A ladder of bounds on the lowest ¹A₁, ³A₁ and ³B₂ levels of He₂H₂⁴⁺ (centred triangle, R = 1.5 bohr)

Two electrons move in the continuum around fixed nuclei: He(2), H(1) and H(2) form an equilateral triangle, at a distance R from He(1) at its centre, where R = 1.5. In atomic units Ĥ = h₁ + h₂ + 1/r₁₂, with h = −∇²/2 − 2/r_He(1) − 2/r_He(2) − 1/r_H(1) − 1/r_H(2). Energies omit the nuclear repulsion, 2·2/1.5 + 4/1.5 + 1/2.598 + 2·2/2.598 ≈ 7.258. The point group is C2v, with He(1) at (0, 0, −0.25), He(2) at (0, 0, 1.25), H(1) at (0, 1.30, −1.00) and H(2) at (0, −1.30, −1.00). In each of the sectors ¹A₁ (totally symmetric), ³A₁ and ³B₂ (transforming like y), the levels are E₀ ≤ E₁ ≤ …, with each multiplet counted once. Enclose E₀.

Bounds are rounded outwards (lower ones and ρ down, upper ones up). Percentage gaps come from the printed numbers.

The simplest bound unites the centres. With the hydrogen-like g_A = −∇²/2 − 6/r_A, h = (1/3)g_He(1) + (1/3)g_He(2) + (1/6)g_H(1) + (1/6)g_H(2), so dropping the repulsion and filling each g's shells gives at least −36 for singlets (1s²) and −22.5 for triplets (1s 2s). The states of h below −0.93 are counted by the eigenvalues above 1 of its Birman–Schwinger kernel. Expanding that in 2024 Sturmians, with a bound on the rest, shows that eigenvalue number 28 is at most 0.977, so there are only 27: 12×a₁ + 6×b₂ + 6×b₁ + 3×a₂. Gaussian orbitals |i⟩ approximate those, and 3×b₂ + 3×b₁ + 6×a₁ + a₂ more allow for correlation. Bounds on their residuals prove h ≥ Σ eᵢ|i⟩⟨i| − 0.93(1 − P), where P projects on all 40. These are the main ones used below, with their radius about the centre of charge, their mean inverse distance from each kind of centre (which shows where they sit) and their e:

orbital | √⟨r²⟩ | ⟨1/r_He(1)⟩ | ⟨1/r_He(2)⟩ | ⟨1/r_H(1)⟩ | e
1a₁ | 0.922 | 1.80 | 0.96 | 0.61 | −4.773
2a₁ | 1.37 | 1.01 | 1.78 | 0.49 | −3.823
1b₂ | 1.64 | 0.77 | 0.51 | 0.82 | −2.830
3a₁ | 1.91 | 0.88 | 0.48 | 0.79 | −2.507
2b₂ | 2.1 | 0.56 | 0.64 | 0.56 | −1.996
4a₁ | 2.0 | 0.66 | 0.65 | 0.51 | −1.987
5a₁ | 2.6 | 0.48 | 0.57 | 0.43 | −1.715
3b₂ | 3.1 | 0.47 | 0.37 | 0.42 | −1.458

¹A₁ has 18·19/2 (a₁⊗a₁) + 9·10/2 (b₂⊗b₂) + 9·10/2 (b₁⊗b₁) + 4·5/2 (a₂⊗a₂) = 271 configurations. ³A₁ has 18·17/2 (a₁⊗a₁) + 9·8/2 (b₂⊗b₂) + 9·8/2 (b₁⊗b₁) + 4·3/2 (a₂⊗a₂) = 231 configurations. ³B₂ has 18·9 (a₁⊗b₂) + 9·4 (b₁⊗a₂) = 198 configurations. Without repulsion a configuration has its bare energy, the sum of its e. A state with an electron outside P is only known to lie above −4.773 − 0.93 = −5.703, a ceiling on every bound from these orbitals. Bazley's projection restores part of the repulsion: by Cauchy–Schwarz, 1/r₁₂ is at least the operator that is (Q r₁₂ Q)⁻¹ on a set Q of configurations and 0 elsewhere, so that replacement lowers every level.

Alone in Q, a configuration is lifted by 1/⟨r₁₂⟩, which is less than its true ⟨1/r₁₂⟩, while the others stay at their bare energies. The lowest few are:

sector | configuration | bare | ⟨r₁₂⟩ | bare + 1/⟨r₁₂⟩ | ⟨1/r₁₂⟩
¹A₁ | (1a₁)² | −4.773 − 4.773 = −9.546 | 1.174 | −8.69 | 1.15
¹A₁ | 1a₁ 2a₁ | −4.773 − 3.823 = −8.596 | 1.210 | −7.77 | 1.14
¹A₁ | (2a₁)² | −3.823 − 3.823 = −7.646 | 1.416 | −6.94 | 1.06
¹A₁ | 1a₁ 3a₁ | −4.773 − 2.507 = −7.280 | 1.937 | −6.76 | 0.754
³A₁ | 1a₁ 2a₁ | −4.773 − 3.823 = −8.596 | 1.760 | −8.03 | 0.640
³A₁ | 1a₁ 3a₁ | −4.773 − 2.507 = −7.280 | 2.024 | −6.79 | 0.572
³A₁ | 1a₁ 4a₁ | −4.773 − 1.987 = −6.760 | 2.068 | −6.28 | 0.566
³A₁ | 1a₁ 5a₁ | −4.773 − 1.715 = −6.488 | 2.539 | −6.09 | 0.463
³B₂ | 1a₁ 1b₂ | −4.773 − 2.830 = −7.603 | 1.875 | −7.07 | 0.619
³B₂ | 1a₁ 2b₂ | −4.773 − 1.996 = −6.769 | 2.114 | −6.30 | 0.548
³B₂ | 2a₁ 1b₂ | −3.823 − 2.830 = −6.653 | 2.163 | −6.19 | 0.534
³B₂ | 1a₁ 3b₂ | −4.773 − 1.458 = −6.231 | 3.021 | −5.90 | 0.410

With Q made of all configurations of the lowest orbitals (44 s in all), each sector's first two levels are bounded as follows:

orbitals | size of Q in ¹A₁ | E₀ ≥ | E₁ ≥ | size of Q in ³A₁ | E₀ ≥ | E₁ ≥ | size of Q in ³B₂ | E₀ ≥ | E₁ ≥
1 | 1 | −8.694 | −8.596 | 0 | −8.596 | −7.280 | 0 | −7.603 | −6.769
2 | 3 | −8.670 | −7.734 | 1 | −8.028 | −7.280 | 0 | −7.603 | −6.769
3 | 4 | −8.666 | −7.732 | 1 | −8.028 | −7.280 | 2 | −7.068 | −6.769
4 | 7 | −8.637 | −7.726 | 3 | −8.015 | −6.781 | 3 | −7.059 | −6.769
6 | 10 | −8.633 | −7.724 | 4 | −8.015 | −6.781 | 6 | −7.055 | −6.298
9 | 21 | −8.629 | −7.704 | 12 | −8.007 | −6.779 | 10 | −7.053 | −6.296
13 | 34 | −8.624 | −7.692 | 21 | −8.003 | −6.776 | 21 | −7.040 | −6.293
27 | 126 | −8.617 | −7.680 | 99 | −7.997 | −6.764 | 90 | −7.037 | −6.280
33 | 190 | −8.590 | −7.659 | 157 | −7.991 | −6.748 | 141 | −7.024 | −6.274
40 | 271 | −8.577 | −7.621 | 231 | −7.979 | −6.743 | 198 | −7.021 | −6.263

For a normalized ψ of K symmetrized correlated Gaussians, λ = ⟨Ĥ⟩ is an upper bound and r = (Ĥ − λ)ψ is the residual. If λ < ρ ≤ E₁, then (Ĥ − E₀)(Ĥ − ρ) ≥ 0, which gives Temple's E₀ ≥ λ − ‖r‖²/(ρ − λ). Even with half its kinetic energy, h is certified to stay above −7.2. So with T the electrons' kinetic energy and any s > 0, Ĥ + c ≥ (T + s)/2 for c = 14.4 + s/2. Dividing the product by Ĥ + c discounts the residual's short wavelengths, and gives the weighted bound E₀ ≥ λ − μ(ρ + c)/(ρ − λ) for a certified μ ≥ 2⟨r|(T + s)⁻¹|r⟩. Both norms are rounded up far enough to cover the rounding of λ.

¹A₁ has ρ = −7.621, s = 2 and c = 15.4:

K | λ | ‖r‖² | μ | Temple's bound | weighted bound | seconds
4 | −8.401 | 7.79 | 0.238 | −18.39 | −10.775 | 0.4
8 | −8.486 | 5.32 | 0.0884 | −14.64 | −9.281 | 0.9
16 | −8.516 | 3.34 | 0.0234 | −12.25 | −8.720 | 1.8
32 | −8.5247 | 1.88 | 0.00478 | −10.61 | −8.5659 | 3.6
64 | −8.52636 | 0.724 | 0.000660 | −9.327 | −8.53204 | 9.1
128 | −8.526581 | 0.307 | 6.49×10⁻⁵ | −8.866 | −8.527139 | 28
256 | −8.5266024 | 0.109 | 7.17×10⁻⁶ | −8.647 | −8.5266640 | 100

In the last row ρ − λ = 0.9056024, so the weighted bound subtracts 7.17×10⁻⁶·7.779/0.9056024 ≤ 0.0000616.

³A₁ has ρ = −6.743, s = 2 and c = 15.4:

K | λ | ‖r‖² | μ | Temple's bound | weighted bound | seconds
4 | −7.861 | 8.34 | 0.190 | −15.33 | −9.333 | 0.3
8 | −7.929 | 5.74 | 0.0652 | −12.77 | −8.405 | 0.7
16 | −7.955 | 3.53 | 0.0164 | −10.87 | −8.073 | 1.5
32 | −7.9618 | 1.88 | 0.00291 | −9.51 | −7.9825 | 3.2
64 | −7.96283 | 0.670 | 0.000456 | −8.513 | −7.96607 | 8.8
128 | −7.962980 | 0.313 | 4.36×10⁻⁵ | −8.220 | −7.963290 | 28
256 | −7.9629931 | 0.0911 | 6.49×10⁻⁶ | −8.0377 | −7.9630392 | 100

In the last row ρ − λ = 1.2199931, so the weighted bound subtracts 6.49×10⁻⁶·8.657/1.2199931 ≤ 0.0000461.

³B₂ has ρ = −6.263, s = 5 and c = 16.9:

K | λ | ‖r‖² | μ | Temple's bound | weighted bound | seconds
4 | −6.895 | 4.81 | 0.160 | −14.51 | −9.588 | 0.4
8 | −6.969 | 3.35 | 0.0574 | −11.72 | −7.834 | 0.7
16 | −6.996 | 2.09 | 0.0171 | −9.85 | −7.245 | 1.5
32 | −7.0045 | 1.07 | 0.00385 | −8.45 | −7.0598 | 3.2
64 | −7.00609 | 0.503 | 0.000589 | −7.683 | −7.01453 | 8.9
128 | −7.00632 | 0.202 | 7.49×10⁻⁵ | −7.279 | −7.00740 | 28
256 | −7.006350 | 0.0909 | 1.33×10⁻⁵ | −7.129 | −7.006541 | 98

In the last row ρ − λ = 0.743350, so the weighted bound subtracts 1.33×10⁻⁵·10.637/0.743350 ≤ 0.000191.

Here are the lower bounds together. In brackets is each one's gap to the best upper bound, relative to the ionization energy (the ion's ground energy, from a separate trial function, less this level's upper bound: −4.767 + 8.526 = 3.759 for ¹A₁, −4.767 + 7.962 = 3.195 for ³A₁, −4.767 + 7.006 = 2.239 for ³B₂).

method | ¹A₁ | ³A₁ | ³B₂
united centres | −36 (731%) | −22.5 (455%) | −22.5 (692%)
bare | −9.546 (27%) | −8.596 (20%) | −7.603 (27%)
Bazley, one configuration | −8.694 (4.5%) | −8.028 (2.0%) | −7.070 (2.8%)
Bazley, 40 orbitals | −8.577 (1.3%) | −7.979 (0.50%) | −7.021 (0.65%)
Temple | −8.647 (3.2%) | −8.0377 (2.3%) | −7.129 (5.5%)
weighted | −8.5266640 (0.0016%) | −7.9630392 (0.0014%) | −7.006541 (0.0085%)
E₀ ∈ | [−8.5266640, −8.5266024] | [−7.9630392, −7.9629931] | [−7.006541, −7.006350]

³A₁ − ¹A₁ is in [0.5635632, 0.5636709], and the first row whose bound on ³A₁ proves that order is "Bazley, one configuration". ³B₂ − ¹A₁ is in [1.5200614, 1.5203140], and the first row whose bound on ³B₂ proves that order is "bare". Adding at least 7.257 for the centres puts ¹A₁ above −1.270, at least 2.730 above separated ground-state He⁺ + He⁺ + H⁺ + H⁺ (−2 − 2 = −4). Adding at least 7.257 for the centres puts ³A₁ above −0.707, at least 3.293 above separated ground-state He⁺ + He⁺ + H⁺ + H⁺. The lowest triplet is ³A₁, as the same methods give ³B₂ ≥ −7.006541, ³B₁ ≥ −6.653 and ³A₂ ≥ −5.950. The last trial functions have these means, which are not bounds (Σ runs over the electrons, and equivalent centres are averaged):

state | kinetic energy | r₁₂ | 1/r₁₂ | Σ1/r_He(1) | Σ1/r_He(2) | Σ1/r_H(1)
¹A₁ | 3.491 | 1.44 | 0.885 | 3.089 | 2.198 | 1.164
³A₁ | 4.494 | 1.85 | 0.606 | 2.727 | 2.703 | 1.101
³B₂ | 3.076 | 2.05 | 0.561 | 2.387 | 1.527 | 1.408